8 particles with the Coulomb repulsion 1/r in a periodic 3D cell

8 identical classical particles lie in a periodic cell of volume 8, which is the primitive cell of a bcc lattice. They and their images interact by v(r) = 1/r, in a uniform neutralizing background. Enclose e₀, the least value of the energy per particle e.

Bounds, including the one on the difference from the infinite crystal, are rounded outwards (lower ones down, upper ones up). Gaps come from the printed bounds.

The edges are 2.182, 2.182, 2.182, and the wave exp(2πik·x) with indices (n₁ n₂ n₃) has k² = q/3.175, where q = n₁² + n₂² + n₃² + n₁n₂ + n₁n₃ + n₂n₃. Take Ewald's split v = s + w with s = erfc(√π r)/r, and let a hat denote the Fourier transform. Then e = b + ½ Σ s(r) + ½ Σ m ŵ(k). The first sum is over a particle's partners and images, averaged over particles, and the second over k ≠ 0, with m = |Σ exp(2πik·x)|²/64. The constant is b = [−ŝ(0) − w(0)]/2 = −1.5. Both sums are nonnegative, and a particle's own images give 8.28×10⁻⁸, so e₀ ≥ −1.5000.

A Bravais lattice fits if its reciprocal basis has integer indices with determinant ±8. The best found are:
basis | q | first three r (partners) | ½ Σ s | ½ Σ m ŵ | e, at most
(2 0 0) (0 2 0) (0 0 2) | 4, 4, 4 | 1.091 (8), 1.26 (6), 1.782 (12) | 0.0266737331 | 0.0290955154 | −1.444230751
(1 0 1) (2 −2 0) (0 2 −2) | 3, 4, 4 | 1.045 (4), 1.091 (4), 1.26 (2) | 0.030504 | 0.034970 | −1.43452
(1 0 1) (2 −1 −1) (0 2 −2) | 3, 3, 4 | 0.932 (2), 1.045 (2), 1.091 (2) | 0.03841 | 0.04291 | −1.4186
(1 0 1) (1 −2 1) (2 −1 −2) | 3, 3, 5 | 0.891 (2), 1.179 (8), 1.26 (2) | 0.0408 | 0.0433 | −1.4159
None of 304 numerical descents beats the first.

Following Delsarte and Yudin, move a function g(x) = Σ g_k cos(2πk·x)/8 from the first sum to the second. Both stay nonnegative if g lies below s summed over images and g_k ≥ −ŵ(k), and the bound rises by [g₀ − g(0)]/2. Linear programs find g, and Taylor bounds on boxes prove the inequality. Gaps are relative to the 0.0558 between b and the upper bound. Unused waves have g_k = 0, so their ½ Σ m ŵ is dropped, which is listed for the best trial on the same scale. The relaxed (dual) optimum can give an unused wave an impossible m ≤ −0.002, and the first with k² < 5.5 is named.
q up to | waves | lower bound | gap | dropped | violated | seconds
1 | 12 | −1.4789 | 62% | 52% | m(1 1 −1) = −0.25 | 0.1
2 | 18 | −1.4735 | 52% | 52% | m(3 0 −1) = −0.0094 | 0.2
3 | 42 | −1.4734 | 52% | 52% | – | 0.07
7 | 134 | −1.444377 | 0.26% | 0.26% | – | 0.07 (second of two passes)
11 | 224 | −1.44423790 | 0.013% | under 0.1% | – | 0.1 (second of two passes)
15 | 368 | −1.444230852 | 0.00018% | under 0.1% | – | 0.1 (second of two passes)
So −1.444230852 ≤ e₀ ≤ −1.444230751. The smallest gaps also reflect the solver's tolerance, which tightens from row to row.

Some waves of the best certificate, with m averaged over those related by symmetry (uncertified; 0 means zero within the solvers' tolerance):
indices | number | q | k | ŵ | ŵ + g_k | m, relaxed | m, trial
(1 0 0) | 12 | 1 | 0.561 | 0.376 | 0.380 | 0 | 0
(1 1 −1) | 6 | 2 | 0.794 | 0.0698 | 0.0535 | 0 | 0
(2 0 −1) | 24 | 3 | 0.972 | 0.0173 | 1.0×10⁻⁵ | 0 | 0
(2 0 0) | 12 | 4 | 1.122 | 0.00483 | 0 | 1 | 1
(2 1 −1) | 24 | 5 | 1.255 | 0.00143 | 3.4×10⁻⁶ | 0 | 0
(3 −1 −1) | 8 | 6 | 1.375 | 0.000445 | 0.00021 | 0 | 0
(3 0 −1) | 48 | 7 | 1.485 | 0.000142 | 7.1×10⁻⁶ | 0 | 0
(2 2 −2) | 6 | 8 | 1.587 | 4.61×10⁻⁵ | 0 | 1 | 1
(3 0 0) | 12 | 9 | 1.684 | 1.52×10⁻⁵ | 1.8×10⁻⁵ | 0 | 0

The infinite bcc crystal has e = −1.4442307515. The trial matches that, and nothing in this cell is more than 1.1×10⁻⁷ lower.